Inner projections for two particles in a two-dimensional trap, with dipolar repulsion

Two particles in ℝ² have H = ½(p₁² + p₂² + r₁² + r₂²) + V in oscillator units, with V = 20/r³ at distance r. E is the second level with relative angular momentum 1 (as for polarized fermions) and an unexcited centre of mass.

Bounds are rounded outwards (lower ones down, upper ones up). Gaps come from the printed numbers.

Write the state as f(r) times the free r exp(−r²/4). On f, H = 3 + K + V, and means ⟨…⟩ have the weight r³ exp(−r²/2). Here Krᵏ = k rᵏ − k(k + 2) rᵏ⁻², so Kr = −3/r + r, Kr² = −8 + 2r², Kr³ = −15r + 3r³ and Kr⁴ = −24r² + 4r⁴. Its levels are 0, 2, 4, 6, 8, … ⟨Krᵏ⟩ = 0 and ⟨r⟩ = μ = (3/2)√(π/2) ≈ 1.879971 give ⟨r⁻¹⟩ = (1/3)μ, ⟨r²⟩ = 4, ⟨r³⟩ = 5μ, ⟨r⁴⟩ = 24, ⟨r⁵⟩ = 35μ, ⟨r⁶⟩ = 192, ⟨r⁷⟩ = 315μ, ⟨r⁸⟩ = 1920, ⟨r⁹⟩ = 3465μ, ⟨r¹⁰⟩ = 23040 and ⟨r¹¹⟩ = 45045μ.

Schwarz's inequality gives V ≥ |g⟩⟨g|/⟨g²/V⟩ for any g. Choosing g = (K − ε)f makes this weaker repulsion solvable: it lifts as many of K's levels above ε as the quadratic form G = ⟨fg⟩ + ⟨g²/V⟩ has negative directions. Try f = 1 − (1/4)r², with Kf = 2 − (1/2)r² and 1/V = r³/20:
⟨f²⟩ = ⟨1 − (1/2)r² + (1/16)r⁴⟩ = 1 − 2 + 3/2 = 1/2
⟨r³f²⟩ = ⟨r³ − (1/2)r⁵ + (1/16)r⁷⟩ = 5μ − (35/2)μ + (315/16)μ = (115/16)μ.
So G ≈ 0.67561(ε − 2)² − 0.50000(ε − 2), negative from 2.000 to 2.740. Hence E − 3 ≥ 2.740.

At ε = 4.242, two of three levels must be lifted:
f = 1 − 0.305r − 0.0886r² − 0.0209r³ + 0.0134r⁴
g = 0.915/r − 3.5332 + 1.30231r − 0.1229588r² + 0.0259578r³ − 0.0032428r⁴
⟨fg⟩ ≈ −0.2682
⟨g²/V⟩ ≈ 0.1961;
f = 1 − 2.93r + 0.675r² + 3.24r³ − 1.04r⁴
g = 8.79/r − 9.642 − 39.10094r + 23.44665r² − 4.02408r³ + 0.25168r⁴
⟨fg⟩ ≈ −88.2227
⟨g²/V⟩ ≈ 88.2026.
G ≈ [[−0.0721, −0.00130], [−0.00130, −0.0201]] is negative definite, so E − 3 ≥ 4.242. Bazley's projection on 2, 3, 4, 8 and 16 of K's eigenfunctions gives 4.000, 4.153, 4.199, 4.2385 and 4.24270.

Building f from the first n of 1, r, r², …, with Rayleigh–Ritz in the same, encloses E − 3. Gaps are relative to V's shift of this level, about 2.24.
n | lower | upper | gap | time
3 | 3.99 | 7.93 | 176% | 10 ms
4 | 3.99 | 4.45 | 21% | 20 ms
6 | 4.24253 | 4.24296 | 0.019% | 20 ms
8 | 4.242821 | 4.242873 | 0.0023% | 30 ms
12 | 4.2428284 | 4.2428306 | 9.8×10⁻⁵% | 60 ms
16 | 4.242829940 | 4.242830022 | 3.7×10⁻⁶% | 0.099 s
So 7.242829940 ≤ E ≤ 7.242830022.